The one-dimensional soft-Coulomb model of He₂⁺

Three electrons on a continuous line repel by w(r) = 1/√(r² + 1), in atomic units. Fixed nuclei of charges 2 and 2 at x = −2 and 2 attract each with v(x) = −2/√((x + 2)² + 1) − 2/√((x − 2)² + 1). E is the lowest doublet, and E′ the lowest quartet. Nuclear repulsion is not included.

Bounds, including those on v and orbital energies, are rounded outwards (lower ones down, upper ones up). Gaps come from the printed numbers.

Cutting the line at ±13 with Neumann conditions can only lower E, and v ≥ −0.315 outside. With one, two or three electrons out there, their repulsion dropped and the rest bounded as below, the energy is at least −3.732 − 0.315 = −4.047, −2.058 − 2 × 0.315 = −2.688 or −3 × 0.315 = −0.945. So a lower bound for |x| < 13 holds on the whole line, up to −4.047.

At the nuclei, v(2) = −2/√17 − 2 = −2.485. Inside the cuts, orbitals 1 to 5 have energies of at least −2.058, −1.943, −1.382, −1.048, −0.779. Dropping w gives E ≥ −2 × 2.058 − 1.943 = −6.059.

A preliminary trial state gives E ≤ −4.76. Bazley's inequality w ≥ P[P(w + c)⁻¹P]⁻¹P − c holds for any projection P and shift c > 0. If P keeps the orbital products with energy under the cutoff −4.76 + 3c, all others stay at or above −4.76, and a finite matrix gives the bound. Projected singly, the pairs in the orbitals (1,1,2), even or odd under exchange, would trade means for harmonic means:
pair | number | ⟨w⟩ | 1/⟨1/(w + 0.05)⟩ − 0.05
(1,1) even | 1 | 0.543 | 0.428
(1,2) odd | 1.5 | 0.520 − 0.220 ≈ 0.300 | 0.274
(1,2) even | 0.5 | 0.520 + 0.220 ≈ 0.740 | 0.670
First order is about −6.059 + 0.543 + 1.5 × 0.300 + 0.5 × 0.740 ≈ −4.696. The cutoff −4.61 keeps 17 doublets and gives −4.782. The best trial state's main configurations in the first eight orbitals have these uncertified weights.
orbitals | energy | in that matrix's lowest state | in the best trial state
(1,1,2) | −2 × 2.058 − 1.943 = −6.059 | 0.9385 | 0.9283
(1,2,3) | −2.058 − 1.943 − 1.382 = −5.383 | 0.0393 | 0.0395
(1,1,4) | −2 × 2.058 − 1.048 = −5.164 | 0.0155 | 0.0174
(1,2,5) | −2.058 − 1.943 − 0.779 = −4.780 | 0.0036 | 0.0052
(2,3,3) | −1.943 − 2 × 1.382 = −4.707 | 0.0024 | 0.0037
(1,3,4) | −2.058 − 1.382 − 1.048 = −4.488 | left out | 0.0018
(2,2,4) | −2 × 1.943 − 1.048 = −4.934 | 0.0006 | 0.0006
all others | – | 0.0001 | 0.0035

Rayleigh–Ritz with walls at ±13 gives upper bounds, and gaps are relative to w's effect, 1.30.
c | cutoff | Neumann states | lower | upper | gap | time
0.05 | −4.61 | 17 | −4.782 | −4.754 | 2.2% | 40 ms
0.2 | −4.16 | 42 | −4.773 | −4.758 | 1.2% | 20 ms
0.5 | −3.26 | 133 | −4.7666 | −4.7629 | 0.28% | 70 ms
1 | −1.76 | 570 | −4.76458 | −4.76370 | 0.068% | 0.21 s
1.5 | −0.26 | 1473 | −4.76417 | −4.76387 | 0.023% | 1.4 s
So −4.76417 ≤ E ≤ −4.76387. Removing electrons in turn (the least spin is lowest, by Lieb–Mattis) leaves He₂²⁺ in [−3.73107, −3.73106], costing 1.03280 to 1.03311, then He₂³⁺ in [−2.05763, −2.05762], costing 1.67343 to 1.67345.

The same method encloses the other state.
state | bound without w (inside the cuts) | main orbitals and weight | lower | upper | minus E
lowest quartet | −5.383 | (1,2,3), 93% | −4.33142 | −4.33131 | [0.43245, 0.43286]

Moving the two nuclei gives:
distance | nuclear repulsion | that plus E | E′ − E
3 | 4w(3) = 1.2649 | [−3.83543, −3.83445] | [0.55596, 0.55814]
3.5 | 4w(3.5) = 1.0989 | [−3.81588, −3.81498] | [0.48208, 0.48395]
4 | 4w(4) = 0.970143 | [−3.79403, −3.79372] | [0.43245, 0.43286]
4.5 | 4w(4.5) = 0.8677 | [−3.77571, −3.77483] | [0.39954, 0.40114]
5.5 | 4w(5.5) = 0.7155 | [−3.7507, −3.7485] | [0.37049, 0.37316]
The total rises at each step outwards.